Error bounds on the number of promoted electrons in quartet LiGe

LiGe has a bond of 2.40 Å, with z pointing from Li to Ge. Ĥ is the Coulomb Hamiltonian of 5 electrons (30 more are frozen) in 8 orbitals: 8σ² 9σ¹ 4π² of Hartree–Fock (ROHF) in cc-pVTZ, and the 4 virtual combinations closest to the ANO-RCC-MB space. Its rounded integrals define a finite-basis problem, not the continuum one. Energies are in mEh, with totals counted from E(ROHF) = −2082.837 Eh. The spin-averaged Fock levels are 8σ −513 (79% on Ge), 9σ −98 (89% on Ge), 4π −71 (86% on Ge), 10σ 12 (97% on Li), 5π 99 (86% on Li) and 11σ 213 (71% on Li). Percentages are uncertified weights of orbitals on atoms and, below, of vectors in excitations i → a of the ROHF determinant (only the largest are listed).

ψ is the lowest of 144 ⁴A₂ states (in C₂v), and A is the number of promoted electrons, the total occupation of the orbitals that ROHF leaves empty. Operators are projected on these states. Atomic orbitals are the valence ANO-RCC-MB functions, projected on the active orbitals and Löwdin-orthogonalized. Enclose ⟨A⟩ in ψ from the means E, a and standard deviations σ, Δ of Ĥ, A in trial states φ: configuration interaction truncated by excitation rank. A sharp floor under the second level may be used. Bounds are rounded outwards. Widths are taken from the printed bounds; other table entries, intermediate steps and diagnostics use unrounded values.

As an exception, ratios quoted in the text come from the printed numbers. Bounds on sin θ are rounded up, and the worst-case cos θ down.

The one-electron matrix of A has the rounded eigenvalues 0 (×4), 1 (×4). Filling the unrounded ones from either end with 4 up spins and 1 down spin gives A₋ = 0 ≤ A ≤ A₊ = 5. The determinant is an eigenstate of A, with Δ = 0, and its σ² = 81.5² is 15% 8σ² → 4π 5π, 14% 8σ² → 11σ² and 14% 8σ 4π → 5π 11σ. The second ⁴A₂ level (89% 9σ → 10σ), rounded down, is β = 95. A verified Cholesky factorization of Ĥ − β plus a rank-one term proves that only ψ lies below it (this step needs the whole matrix, and is not timed below).

Write ψ = φ cos θ + χ sin θ, with χ ⊥ φ. Any admixture of levels above β adds to the spread of φ's energy, so (Temple, Eckart) tan θ ≤ σ/(β − E), which for CIS is 77.31/(95 + 1.1): at worst, sin θ = 0.627 and cos θ = 0.7790. If B ⪰ 0 has mean b in φ, Cauchy–Schwarz gives ⟨B⟩ ≥ ⟨ψ|B|φ⟩²/b ≥ (b cos θ − Δ sin θ)²/b for a positive bracket (Weinhold). Here a = 0.003 and Δ = 0.05074. For B = A the bracket is 0.003×0.7790 − 0.05074×0.627 = −0.029, which adds nothing to A₋. For B = 5 − A the bracket is 4.997×0.7790 − 0.05074×0.627 = 3.861, so ⟨A⟩ ≤ 5 − 3.861²/4.997 ≈ 2.02.

The same steps for each trial state, with the milliseconds taken to find it, give:
φ | dimension | ms | E | σ | a | Δ | sin θ ≤ | lower | upper
ROHF | 1 | <0.1 | 0.0 | 81.5 | 0.000 | 0 | 0.652 | A₋ | 2.12
CIS | 14 | 0.2 | −1.1 | 77.3 | 0.003 | 0.0507 | 0.627 | A₋ | 2.02
CISD | 59 | 0.3 | −10.8 | 18.5 | 0.032 | 0.220 | 0.173 | A₋ | 0.26
CISDT | 116 | 0.5 | −11.1 | 2.81 | 0.035 | 0.234 | 0.0265 | 0.023 | 0.052
CISDTQ | 142 | 1 | −11.1 | 0.688 | 0.0354 | 0.234 | 0.00649 | 0.0323 | 0.0387

The width at CISDTQ is 18% of 0.0354, the distance from ROHF's 0 to the uncertified true 0.0354.

Diagonalization (uncertified) gives E₀ = −11.14 and ⟨A⟩ = 0.03536, and locates the slack. For some of the trial states, the table compares the bound on sin θ that an exact E₀ would allow with the true value, and then shows what the error χ is made of and how much it changes ⟨A⟩:
φ | E − E₀ | Eckart's √((E − E₀)/(β − E₀)) | true sin θ | χ | cosine of χ and (A − a)φ | linear term, sin 2θ ⟨χ, Aφ⟩ | ⟨A⟩ − a
CIS | 10 | 0.31 | 0.15 | 82% doubles | 0.011 | 0.00017 | 0.033
CISD | 0.34 | 0.057 | 0.021 | 85% triples | 0.21 | 0.0019 | 0.0030
CISDT | 0.0052 | 0.0070 | 0.0019 | 92% quadruples | 0.039 | 3.5×10⁻⁵ | 4.9×10⁻⁵
CISDTQ | 0.00022 | 0.0015 | 0.00032 | 96% 5-fold excitations | 0.018 | 2.8×10⁻⁶ | 3.3×10⁻⁶

At CISD, the bound on sin θ is 8.2 times the truth: it allows for an error only 106 above E₀, while the root-mean-square excitation is 889. For CISD, (A − a)φ is 85% doubles and χ mainly triples, and taking the two as parallel overstates the linear term 4.8-fold.

With CISDTQ's sin θ ≤ 0.00649, other observables are bounded too:
observable | range | ROHF | a | Δ | lower | upper
valence s population of Li, the number of electrons in that atomic orbital | [0, 2] | 0.282 | 0.313 | 0.492 | 0.307 | 0.320
Li–Ge spin correlation, the scalar product of the valence spins on the two atoms | [−1.5, 0.5] | −0.052 | −0.012 | 0.672 | −0.021 | −0.003

Varying Li–Ge, with new orbitals, CISDTQ gives:
Li–Ge | β − E | σ | sin θ ≤ | range | a | Δ | lower | upper
2.10 Å | 114 | 0.743 | 0.00655 | [0, 5] | 0.0310 | 0.219 | 0.0281 | 0.0341
2.40 Å | 106 | 0.688 | 0.00649 | [0, 5] | 0.0354 | 0.234 | 0.0323 | 0.0387
2.80 Å | 89 | 0.590 | 0.00666 | [0, 5] | 0.0425 | 0.260 | 0.0391 | 0.0463
3.20 Å | 71 | 0.502 | 0.00708 | [0, 5] | 0.0524 | 0.293 | 0.0482 | 0.0568
3.80 Å | 53 | 0.316 | 0.00600 | [0, 5] | 0.0665 | 0.340 | 0.0625 | 0.0708